Anticommuting sets for the transverse-field Ising model on an infinite chain of linked triangles

Each site has a spin ½ with Pauli matrices X, Y, Z, and a string is a product of these. H is the sum of h over all shifts of the site numbers by multiples of 3. Enclose the ground-state energy per cell, e₀, for
  (a) h = −2Z₁Z₂ − 2Z₁Z₃ − 3Z₂Z₃ − 2Z₃Z₄ − X₁ − X₂ − X₃
  (b) h = 2Z₁Z₂ + 2Z₁Z₃ + 2Z₂Z₃ + 2Z₃Z₄ − 3X₁ − 3X₂ − 3X₃
  (c) h = −Z₁Z₂ + 3Z₁Z₃ + 3Z₂Z₃ + Z₃Z₄ − 5X₁ − X₂ − 3X₃

Bounds are rounded outwards (lower ones down, upper ones up). Percentages come from the rounded numbers as printed.

(a) Giving each term its own lowest eigenvalue, e₀ ≥ −12. After averaging the state over shifts, a string and its shifts have the same mean. These terms anticommute:
  Z₁Z₂ with X₁, X₂
  Z₁Z₃ with X₁, X₃
  Z₂Z₃ with X₂, X₃
  Z₃Z₄ with X₃, X₄
A sum Σ aP of mutually anticommuting strings squares to Σ a², so it is at least −√(Σ a²). Splitting the terms into such groups,
  −X₁ − 2Z₁Z₂ ≥ −√(1 + 4) = −√5
  −X₂ − 3Z₂Z₃ ≥ −√(1 + 9) = −√10
  −X₃ − 2Z₁Z₃ ≥ −√(1 + 4) = −√5
  −2Z₃Z₄ ≥ −2
and e₀ ≥ −2 − 2√5 − √10 ≥ −9.6345.

Putting a = ⟨P⟩ gives Σ⟨P⟩² ≤ 1 on any such set. These inequalities can be added with weights, even where the sets overlap. The weighted sets
  2 × {Z₁Z₂, X₁}
  1 × {Z₁Z₃, X₁}
  1 × {Z₁Z₃, X₃}
  3 × {Z₂Z₃, X₂}
  2 × {Z₃Z₄, X₃}
add up to 2⟨Z₁Z₂⟩² + 2⟨Z₁Z₃⟩² + 3⟨Z₂Z₃⟩² + 2⟨Z₃Z₄⟩² + 3⟨X₁⟩² + 3⟨X₂⟩² + 3⟨X₃⟩² ≤ 9. By Cauchy–Schwarz, with each squared coupling divided by its coefficient in that sum,
  ⟨h⟩² ≤ 9·(4/2 + 4/2 + 9/3 + 4/2 + 1/3 + 1/3 + 1/3) = 90,
so e₀ ≥ −3√10 ≥ −9.4869.

For an upper bound, start from the uniform mixture with Z₁Z₂ = Z₁Z₃ = Z₃Z₄ = 1, repeated every three sites. With c = cos θ and s = sin θ, U = exp(iθG/2) has U†PU = cP + i·sPG if P anticommutes with G. Apply U, with all its repeats, in turn for
  G = Z₁Y₂, c₁ = 40/41, s₁ = −9/41
  G = Z₃Y₄, c₂ = 40/41, s₂ = −9/41
Only products of the fixed strings have nonzero means in the starting state, so ⟨Z₁Z₂⟩ = c₁c₂ = 1600/1681, ⟨Z₁Z₃⟩ = ⟨Z₃Z₄⟩ = c₂ = 40/41, ⟨Z₂Z₃⟩ = c₁ = 40/41, ⟨X₁⟩ = −s₂ = 9/41, ⟨X₂⟩ = −s₁ = 9/41, ⟨X₃⟩ = 0. This gives ⟨h⟩ = −2·(1600/1681) − 2·(40/41) − 3·(40/41) − 2·(40/41) − 9/41 − 9/41 ≤ −9.1719.

Hence −9.4869 ≤ e₀ ≤ −9.1719, a gap of 3.4% of the trial energy's depth below the spectrum's mean (at 0). A ring of 12 sites gives −9.256 (uncertified).

(b) Term by term, e₀ ≥ −17. Grouping the terms,
  −3X₁ + 2Z₁Z₂ ≥ −√(9 + 4) = −√13
  −3X₂ + 2Z₂Z₃ ≥ −√(9 + 4) = −√13
  −3X₃ + 2Z₁Z₃ ≥ −√(9 + 4) = −√13
  2Z₃Z₄ ≥ −2
and e₀ ≥ −2 − 3√13 ≥ −12.8167.

The weighted sets
  2 × {Z₁Z₂, X₁}
  1 × {Z₁Z₂, X₂}
  2 × {Z₁Z₃, X₁}
  1 × {Z₁Z₃, X₃}
  3 × {Z₂Z₃, X₂}
  3 × {Z₃Z₄, X₃}
add up to 3⟨Z₁Z₂⟩² + 3⟨Z₁Z₃⟩² + 3⟨Z₂Z₃⟩² + 3⟨Z₃Z₄⟩² + 4⟨X₁⟩² + 4⟨X₂⟩² + 4⟨X₃⟩² ≤ 12. By Cauchy–Schwarz,
  ⟨h⟩² ≤ 12·(4/3 + 4/3 + 4/3 + 4/3 + 9/4 + 9/4 + 9/4) = 145,
so e₀ ≥ −√145 ≥ −12.0416.

For an upper bound, start from the state with X₁ = X₂ = X₃ = 1, repeated every three sites. Apply U, with all its repeats, in turn for
  G = Z₂Y₃, c₁ = 24/25, s₁ = −7/25
  G = Z₃Y₄, c₂ = 24/25, s₂ = −7/25
  G = Z₁Y₂, c₃ = 24/25, s₃ = −7/25
Then ⟨Z₁Z₂⟩ = c₁s₃ = −168/625, ⟨Z₁Z₃⟩ = 0, ⟨Z₂Z₃⟩ = s₁c₃ = −168/625, ⟨Z₃Z₄⟩ = s₂ = −7/25, ⟨X₁⟩ = c₂c₃ = 576/625, ⟨X₂⟩ = c₁c₃ = 576/625, ⟨X₃⟩ = c₁c₂ = 576/625. This gives ⟨h⟩ = 2·(−168/625) + 2·(−168/625) + 2·(−7/25) − 3·(576/625) − 3·(576/625) − 3·(576/625) = −9.9296.

Hence −12.0416 ≤ e₀ ≤ −9.9296, a gap of 21% of the trial energy's depth below the spectrum's mean (at 0). A ring of 12 sites gives −10.078.

(c) Term by term, e₀ ≥ −17. Grouping the terms,
  −5X₁ + 3Z₁Z₃ ≥ −√(25 + 9) = −√34
  −X₂ − Z₁Z₂ ≥ −√(1 + 1) = −√2
  −3X₃ + 3Z₂Z₃ ≥ −√(9 + 9) = −3√2
  Z₃Z₄ ≥ −1
and e₀ ≥ −1 − 4√2 − √34 ≥ −12.4879.

The weighted sets
  2 × {Z₁Z₂, X₁}
  6 × {Z₁Z₃, X₁}
  2 × {Z₂Z₃, X₂}
  4 × {Z₂Z₃, X₃}
  1 × {Z₃Z₄, X₃}
  1 × {Z₃Z₄, X₄}
add up to 2⟨Z₁Z₂⟩² + 6⟨Z₁Z₃⟩² + 6⟨Z₂Z₃⟩² + 2⟨Z₃Z₄⟩² + 9⟨X₁⟩² + 2⟨X₂⟩² + 5⟨X₃⟩² ≤ 16. By Cauchy–Schwarz,
  ⟨h⟩² ≤ 16·(1/2 + 9/6 + 9/6 + 1/2 + 25/9 + 1/2 + 9/5) = 6536/45,
so e₀ ≥ −12.0518.

For an upper bound, take the state (unnormalized, with Z = 1 on ↑), repeated every three sites:
  2|↑↑↑⟩ + 7|↑↑↓⟩ + |↑↓↑⟩ + |↑↓↓⟩ + |↓↑↑⟩ + 3|↓↑↓⟩ + |↓↓↑⟩ + |↓↓↓⟩ on sites 1, 2 and 3, with ⟨X₁⟩ = 50/67, ⟨Z₁⟩ = ⟨Z₁Z₂⟩ = 43/67, ⟨X₂⟩ = 26/67, ⟨X₃⟩ = 38/67, ⟨Z₃⟩ = ⟨Z₂Z₃⟩ = −53/67, ⟨Z₁Z₃⟩ = −37/67
A term's mean is the product of its parts' means in the blocks. This gives ⟨h⟩ = −43/67 + 3·(−37/67) + 3·(−53/67) + (−53/67)·(43/67) − 5·(50/67) − 26/67 − 3·(38/67) ≤ −11.0002.

Hence −12.0518 ≤ e₀ ≤ −11.0002, a gap of 9.6% of the trial energy's depth below the spectrum's mean (at 0). A ring of 12 sites gives −11.175.